Ground-state bootstrap of a Kerr oscillator with four-photon driving

A bosonic mode a has, with no cut-off on the number of quanta,
  H = a†²a² − 3a†a − 0.1(a†⁴ + a⁴) − (a†²a + a†a²).
Bound its lowest eigenvalue E₀ on both sides.

Bounds, including derived ones, are rounded outwards (lower ones down, upper ones up). Widths and growth factors come from the printed numbers, and keep two significant digits.

Means are taken in a ground state, averaged over complex conjugation, so they are real. The equation of motion is
  [a, H] = −0.4a†³ + 2a†a² − 2a†a − a² − 3a
For y(m, n) = ⟨a†ᵐaⁿ⟩, stationarity is the recursion
  0.4n y(m + 3, n − 1) + 2(m − n) y(m + 1, n + 1) − 0.4m y(m − 1, n + 3) − (m − 2n) y(m + 1, n) − (2m − n) y(m, n + 1) + 0.6n(n − 1) y(m + 2, n − 2) + (m − n)(m + n − 4) y(m, n) − 0.6m(m − 1) y(m − 2, n + 2) + n(n − 1) y(m, n − 1) − m(m − 1) y(m − 1, n) + 0.4n(n − 2)(n − 1) y(m + 1, n − 3) − 0.4m(m − 2)(m − 1) y(m − 3, n + 1) + 0.1n(n − 3)(n − 2)(n − 1) y(m, n − 4) − 0.1m(m − 3)(m − 2)(m − 1) y(m − 4, n) = 0
Some of its first cases, as ⟨[O, H]⟩ = 0, are
  O = a: −0.4⟨a³⟩ + 2⟨a†a²⟩ − ⟨a²⟩ − 2⟨a†a⟩ − 3⟨a⟩ = 0
  O = a²: 3.2⟨a†a³⟩ − 2⟨a³⟩ − 4⟨a†a²⟩ − 5.2⟨a²⟩ − 2⟨a⟩ = 0
  O = a†a²: 0.4⟨a⁵⟩ − 0.8⟨a†a⁴⟩ + 2⟨a†²a³⟩ − 3⟨a†²a²⟩ − 1.2⟨a³⟩ − ⟨a†a²⟩ − 2⟨a†a⟩ = 0
  O = a³: 6⟨a†a⁴⟩ − 1.2⟨a†²a³⟩ − 3⟨a⁴⟩ − 6⟨a†a³⟩ − 3⟨a³⟩ − 3.6⟨a†a²⟩ − 6⟨a²⟩ − 2.4⟨a⟩ = 0
No operator lowers the ground energy, so ⟨O†[H, O]⟩ ≥ 0:
  O = a: 0.4⟨a⁴⟩ − 2⟨a†²a²⟩ + 3⟨a†a²⟩ + 3⟨a†a⟩ ≥ 0
  O = a†: −0.4⟨a⁴⟩ + 2⟨a†²a²⟩ − 3⟨a†a²⟩ + ⟨a†a⟩ − 4⟨a⟩ − 3 ≥ 0
  O = a†a: 1.6⟨a⁴⟩ + ⟨a†a²⟩ ≥ 0
  O = a²: 0.8⟨a†a⁵⟩ − 4⟨a†³a³⟩ + 6⟨a†²a³⟩ + 1.2⟨a⁴⟩ + 4⟨a†²a²⟩ + 2⟨a†a²⟩ ≥ 0
  O = a†²: −0.8⟨a†a⁵⟩ + 4⟨a†³a³⟩ − 6⟨a†²a³⟩ − 2.8⟨a⁴⟩ + 20⟨a†²a²⟩ − 30⟨a†a²⟩ + 8⟨a†a⟩ − 24⟨a⟩ − 8 ≥ 0

By themselves, squares O†O with O above degree 2 add nothing, since their leading terms can't cancel. They count in the rows that impose both ⟨O†O⟩ ≥ 0 and ⟨O†[H, O]⟩ ≥ 0. The table has the least and greatest ⟨H⟩ that the constraints allow, for all O up to a degree, from exactly checked semidefinite duals. The width between them is relative to 0.214, the best upper bound's gain over the best coherent state, whose energy is about −18.874.

constraints | free moments | lower | upper | width | seconds
squares only | 8 | −19.0908 | none | — | 0.008
both, degree 2 | 9 | −19.0908 | −0.928 | 85 | 0.02
both, degree 3 | 12 | −19.08811 | −8.765 | 48 | 0.04
both, degree 4 | 15 | −19.0876697 | −19.074 | 0.064 | 0.06
both, degree 5 | 18 | −19.087667682 | −19.087667671 | 5.1×10⁻⁸ | 0.2

A trial state with 70 oscillator states gives E₀ ≤ −19.087667680. With constraints left out at degree 4, each bound's distance from the opposite end of the best interval, [−19.087667682, −19.087667680], grows by the factor in brackets:

restriction | lower | upper
O above degree 2 only annihilates | −19.0901 (×1200) | −2.216 (×1200)
O above degree 2 has at most one creation operator | −19.0900 (×1200) | −2.552 (×1200)
⟨O†[H, O]⟩ ≥ 0 only to degree 3, stationarity kept | −19.0876702 (×1.2) | −19.060 (×2.0)
⟨O†O⟩ only to degree 3 | −19.08799 (×160) | −16.319 (×200)

With ⟨H⟩ at most the trial state's energy, the constraints bound other means, beside uncertified values.

mean of | certified at degree 4 | an optimum with squares only
a†a | [6.75959, 6.75961] | 6.76
a†²a² | [44.99647, 44.99664] | 44.97
a† + a | [5.18724, 5.18726] | 5.19
a†² + a² | [13.32523, 13.32529] | 13.32

The best coherent state, rounded to a = 2.6, gives E₀ ≤ −18.873. The ratio ⟨a†²a²⟩/⟨a†a⟩² is in [0.9847, 0.9848], so the number distribution is narrower than Poisson's. The variance of a + a† is in [0.9367, 0.9371], below the vacuum's 1.